A correlation in the three-state Potts ferromagnet in a field on the sodalite net

The infinite sodalite net has sites A to F in each cell (x,y,z). The bonds are A–B, A–C, A–D(1,0,0), A–E(0,0,−1), B–C(0,1,0), B–D, B–F(0,0,−1), C–E, C–F(1,0,0), D–E(0,1,0), D–F, E–F and their translates, where a bare letter means cell 0. Each site has a colour a, b or c. δᵢⱼ is 1 for equal colours, uᵢ is 1 for colour a, and both are otherwise 0. The Boltzmann weight has a factor (4/3)^δᵢⱼ for each bond and (1/2)^uᵢ for each site. Bound ⟨δᵢⱼ⟩ on sites C and F(1,0,0), averaged over the lattice's symmetries, in any periodic Gibbs state.

Bounds are rounded outwards (lower ones down, upper ones up), and the gaps between them come from the printed numbers.

Averaging over lattice symmetries and exchanging b and c keeps a state Gibbs. In a Gibbs state any finite set of free sites has Boltzmann probabilities given its boundary (the Dobrushin–Lanford–Ruelle equations), but the boundary's distribution is unknown. So any quantity's average lies between its least and greatest conditional mean, and terms that average to zero by symmetry may be added to it first. The tables give these conditional means, with one boundary state for each distinct row of means, and in each ⟨X⟩ is the wanted average.

Let site 0 = A be free, with the boundary 1 = B, 2 = C, 3 = D(1,0,0), 4 = E(0,0,−1). Take X = (δ₀₁ + δ₀₂ + δ₀₃ + δ₀₄)/4, Y = u₀ and V = (u₁ + u₂ + u₃ + u₄)/4. By symmetry ⟨Y⟩ = ⟨V⟩.
boundary | odds a:b:c | X | Y | V | X − (1/3)(Y − V)
aaaa | 128:81:81 | 64/145 | 64/145 | 1 | 0.628
aaab | 32:36:27 | 33/95 | 32/95 | 3/4 | 0.485
aabb | 8:16:9 | 4/11 | 8/33 | 1/2 | 0.449
aabc | 2:3:3 | 5/16 | 1/4 | 1/2 | 0.396
abbb | 18:64:27 | 105/218 | 18/109 | 1/4 | 0.510
abbc | 3:8:6 | 25/68 | 3/17 | 1/4 | 20/51
bbbb | 81:512:162 | 512/755 | 81/755 | 0 | 97/151
bbbc | 27:128:72 | 114/227 | 27/227 | 0 | 0.463
bbcc | 9:32:32 | 32/73 | 9/73 | 0 | 0.397
X − (1/3)(Y − V) is least at abbc, so ⟨X⟩ ≥ 20/51. X − (1/3)(Y − V) is greatest at bbbb, so ⟨X⟩ ≤ 97/151.

Let sites 0 = A and 1 = B be free, with the boundary 2 = C, 3 = D(1,0,0), 4 = E(0,0,−1), 5 = C(0,1,0), 6 = D, 7 = F(0,0,−1). Take X = δ₀₁, Y = (u₀ + u₁)/2 and V = (u₂ + u₃ + u₄ + u₅ + u₆ + u₇)/6. By symmetry ⟨Y⟩ = ⟨V⟩.
boundary | X | Y | V | X − (1/24)(Y − V) | X − (1/6)(Y − V)
aaaaaa | 0.402 | 0.376 | 1 | 0.428 | 0.506
aaaaab | 0.39639 | 0.32270 | 5/6 | 0.418 | 0.481
aaaabb | 0.391 | 0.277 | 2/3 | 0.407 | 0.456
aaaabc | 56/143 | 0.280 | 2/3 | 0.408 | 0.456
aaabbb | 0.387 | 0.241 | 1/2 | 0.398 | 0.430
aaabbc | 240/619 | 0.246 | 1/2 | 0.398 | 0.430
aabaab | 289/703 | 10/37 | 2/3 | 0.428 | 0.477
aabaac | 0.39957 | 0.27114 | 2/3 | 0.416 | 0.465
aababb | 214/503 | 0.226 | 1/2 | 0.437 | 0.471
aababc | 40/97 | 223/970 | 1/2 | 0.424 | 0.457
aabacc | 400/999 | 227/999 | 1/2 | 0.412 | 0.446
aabbbb | 0.438 | 0.191 | 1/3 | 0.444 | 0.462
aabbbc | 0.425 | 0.197 | 1/3 | 0.431 | 0.448
aabbcc | 0.411 | 0.197 | 1/3 | 0.417 | 0.434
aabccc | 0.3992 | 0.1930 | 1/3 | 0.405 | 0.423
abbabb | 373/814 | 27/148 | 1/3 | 0.465 | 0.483
abbabc | 224/521 | 0.187 | 1/3 | 0.436 | 0.454
abbacc | 0.404 | 0.185 | 1/3 | 0.410 | 0.429
abbbbb | 0.487 | 0.149 | 1/6 | 0.488 | 0.490
abbbbc | 0.4582 | 0.1549 | 1/6 | 0.459 | 0.460
abbbcc | 0.429 | 0.156 | 1/6 | 0.429 | 0.431
abbccc | 264/655 | 0.153 | 1/6 | 0.404 | 0.405
abcabc | 3/7 | 4/21 | 1/3 | 0.435 | 0.452
abcbbb | 0.4436 | 0.1540 | 1/6 | 0.444 | 0.446
abcbbc | 121/274 | 87/548 | 1/6 | 0.442 | 0.443
bbbbbb | 0.53032 | 0.11688 | 0 | 0.525 | 0.51084
bbbbbc | 0.4859 | 0.1228 | 0 | 0.481 | 0.465
bbbbcc | 0.4405 | 0.1244 | 0 | 0.435 | 0.420
bbbccc | 0.39982 | 0.12128 | 0 | 0.39477 | 0.380
bbcbbc | 0.468 | 0.128 | 0 | 0.463 | 0.447
bbcbcc | 0.4526 | 51/397 | 0 | 0.447 | 0.431
X − (1/24)(Y − V) is least at bbbccc, so ⟨X⟩ ≥ 0.3947. X − (1/6)(Y − V) is greatest at bbbbbb, so ⟨X⟩ ≤ 0.5109.

Using every such identity gives a linear program for the boundary states' probabilities. Each row below adds one set of free sites, which replaces any that it contains. Gaps are relative to |⟨δᵢⱼ⟩ − 1/3|, the distance from random states, which is 0.117 at the last row's midpoint.
region added | unknowns | ⟨δᵢⱼ⟩ ≥ | ⟨δᵢⱼ⟩ ≤ | gap | time
each single site | 13 | 0.394 | 0.641 | 211% | 0.02 s
A, B | 116 | 0.429 | 0.474 | 38% | 0.04 s
E(0,0,−1), A, B | 332 | 0.435 | 0.466 | 26% | 0.3 s
E(0,0,−1), F(0,0,−1), A, B | 299 | 0.435 | 0.466 | 26% | 0.4 s

In row 2, the range is [0.387, 0.531] from one region and its own symmetries alone, [0.395, 0.511] with identities between single sites and [0.429, 0.474] with those between pairs. The largest shifts, in total variation, that each neighbour alone can cause in a site's distribution sum to as much as 4×0.1255 = 0.502, so Dobrushin's criterion proves the Gibbs state unique. With the weight (4/3)^(δᵢⱼ) changed to w^(δᵢⱼ), row 2 gives [0.384, 0.389] at w = 11/10, [0.405, 0.422] at w = 6/5, [0.475, 0.626] at w = 5/3 and [0.537, 0.897] at w = 5/2.